Temple's bound for H₈⁷⁺ as a piece of the triangular lattice

Nuclei 1–8, each of charge 1, are fixed in the xy plane at (0,1), (0,3), (1,2), (2,1), (2,3), (3,0), (3,2) and (3,4), with x in units of 1.25 and y in units of 1.25√3. An electron in ℝ³, at distances r₁, …, r₈ from them, has H = −½Δ − 1/r₁ − … − 1/r₈ in atomic units. We enclose its ground energy E from a trial function's mean ⟨H⟩ and variance σ².

Bounds are rounded outwards (lower ones down, upper ones up), and gaps come from the printed numbers. Each basis's ⟨H⟩ and Eckart's numerator are rounded up, and ρ and Eckart's denominator down.

The point group C₂v makes the sites within {1,2}, {4,5} and {6,8} equivalent. The distances, which the sums use unrounded, are
site | to 1 | to 2 | to 3 | to 4 | to 5 | to 6 | to 7 | to 8 | others' charge/distance, summed | ⟨H⟩ in its 1s orbital
1 | 0 | 4.33 | 2.5 | 2.5 | 5 | 4.33 | 4.33 | 7.5 | 1.83 | −2.31
3 | 2.5 | 2.5 | 0 | 2.5 | 2.5 | 5 | 2.5 | 5 | 2.40 | −2.85
4 | 2.5 | 5 | 2.5 | 0 | 4.33 | 2.5 | 2.5 | 6.61 | 2.18 | −2.64
6 | 4.33 | 7.5 | 5 | 2.5 | 6.61 | 0 | 4.33 | 8.66 | 1.46 | −1.95
7 | 4.33 | 4.33 | 2.5 | 2.5 | 2.5 | 4.33 | 0 | 4.33 | 2.12 | −2.59

The ground state has no node, so the group leaves it unchanged, and all trial functions below are invariant too. If ρ is at most the next level of that symmetry, then ⟨(H−E)(H−ρ)⟩ ≥ 0, so E ≥ ⟨H⟩ − σ²/(ρ − ⟨H⟩) once ⟨H⟩ < ρ. Birman–Schwinger with N Sturmian shells on each of the 8 sites and a bounded tail certifies these floors under the first three such levels:
N | lowest | second | third | time
2 | −5.58 | −5.56 | −5.56 | 60 ms
4 | −3.34 | −3.07 | −3.03 | 90 ms
6 | −3.07 | −2.65 | −2.54 | 0.2 s
8 | −3.02 | −2.57 | −2.43 | 0.7 s
12 | −3.000 | −2.544 | −2.383 | 9.3 s
So take ρ = −2.55.

As a first trial function u, add up
−e^(−0.12rᵢ²) + 2e^(−rᵢ²) for i = 1,2;
3e^(−0.12r₃²) + 10e^(−r₃²);
e^(−0.12rᵢ²) + 4e^(−rᵢ²) for i = 4,5;
4e^(−r₇²).
With T = −½Δ and V = T − H, normalized u has ⟨T⟩ = 0.459, ⟨V⟩ = 3.341, ‖Tu‖² = 0.831, 2⟨Tu,Vu⟩ = 4.187 and ⟨V²⟩ = 12.201. So ⟨H⟩ is in [−2.883, −2.882] and σ² = ‖Hu‖² − ⟨H⟩² ≈ 0.831 − 4.187 + 12.201 − 8.307, from unrounded integrals, is at most 0.538, which gives E ≥ −2.883 − 0.538/0.332 ≥ −4.51.

Now give each site Gaussians with exponents 0.025×2.5ʲ, j = 0–31 for s, 1–10 for p, 1–6 for d and 2–4 for f, and keep their combinations of that symmetry; the interval integrals take 71 s. Temple uses the Ritz vector, and Lehmann's bound is Temple's maximized over the basis, which grows in j or in angular momentum, whichever gives the smaller σ². The split is the percentage of σ² within 0.12 of a site, from 0.12 to 1.2, and beyond 1.2 (uncertified).
basis | size | ⟨H⟩ | σ² ≤ | split | Temple | Lehmann | its gap/(−E)
s, j≤3 | 20 | −2.923 | 0.399 | 37/52/11 | −4.00 | −3.91 | 33%
s, j≤6 | 35 | −2.971 | 0.268 | 74/18/8 | −3.61 | −3.52 | 18%
s, j≤10 | 55 | −2.973 | 0.0888 | 52/25/23 | −3.19 | −3.16 | 6.2%
sp, j≤10 | 135 | −2.993 | 0.0478 | 88/7/5 | −3.11 | −3.10 | 3.6%
sp, j≤15 | 160 | −2.9936 | 0.0101 | 47/32/21 | −3.017 | −3.014 | 0.68%
spd, j≤15 | 238 | −2.9948 | 0.00493 | 93/5/2 | −3.006 | −3.006 | 0.37%
spd, j≤20 | 263 | −2.99483 | 0.000853 | 58/28/14 | −2.9968 | −2.9964 | 0.052%
spd, j≤25 | 288 | −2.994836 | 0.000467 | 24/50/26 | −2.99589 | −2.99548 | 0.022%
spdf, j≤25 | 336 | −2.994862 | 0.000159 | 47/33/20 | −2.99522 | −2.99508 | 0.0073%
spdf, j≤31 | 366 | −2.994862 | 0.000116 | 27/45/28 | −2.99513 | −2.99499 | 0.0043%
In the last row Temple's bound is 0.000116/0.445 ≈ 0.00026 under ⟨H⟩, and beats the Sturmian floor −3.000.

Raising the top exponent from 23283 to 2.3×10⁶ divides σ² by 5.8 and lifts Temple's bound by 0.0092, while the unrounded ⟨H⟩ moves by 8×10⁻⁹. A missing cusp costs variance in proportion to (charge × ψ)² at the site. The best ψ has |ψ| = 0.087 at {1,2}, |ψ| = 0.47 at {3}, |ψ| = 0.21 at {4,5}, |ψ| = 0.012 at {6,8} and |ψ| = 0.23 at {7}, which, counting every site, predicts shares of 4%, 59%, 23%, <1% and 14%; within 0.12 of the sites, the row spd, j≤15 has 4%, 57%, 24%, <1% and 14%.

Leaving out some of the 366 functions moves the two unrounded bounds as follows:
left out | ⟨H⟩ rises by | Lehmann falls by
j>10 | 6.6×10⁻⁶ | 0.090
exponents up to 0.0625 | 2.5×10⁻⁷ | 4.7×10⁻⁶
p | 0.00069 | 0.0095
d | 0.00096 | 0.0072
f | 2.6×10⁻⁵ | 0.00039
those on {1,2} | 0.0021 | 0.0041
those on {3} | 0.030 | 0.032
those on {4,5} | 0.013 | 0.025
those on {6,8} | 4.4×10⁻⁵ | 0.00036
those on {7} | 0.0073 | 0.0058

The second level's floor from N = 4, −3.07, is under E itself and can't serve as ρ. With ρ = −2.65 from N = 6, Temple's last gap would be 0.00034 in place of 0.00026. Ignoring symmetry, ρ couldn't exceed the first excited level, about −2.664 (uncertified), which would widen the gap at least 1.3-fold. Lehmann's method with two levels under ρ = −2.39 gives E ≥ −2.99495. Its floor for the second level of this symmetry, with the second Ritz value, puts that level in [−2.53573, −2.53553], which is [0.45913, 0.45942] above E. By Eckart's inequality, at most (⟨H⟩ − E)/(ρ − E) ≤ 8.8×10⁻⁵/0.444 ≤ 0.00020 of the last Ritz vector's squared norm lies outside the true state. Altogether −2.99495 ≤ E ≤ −2.994862.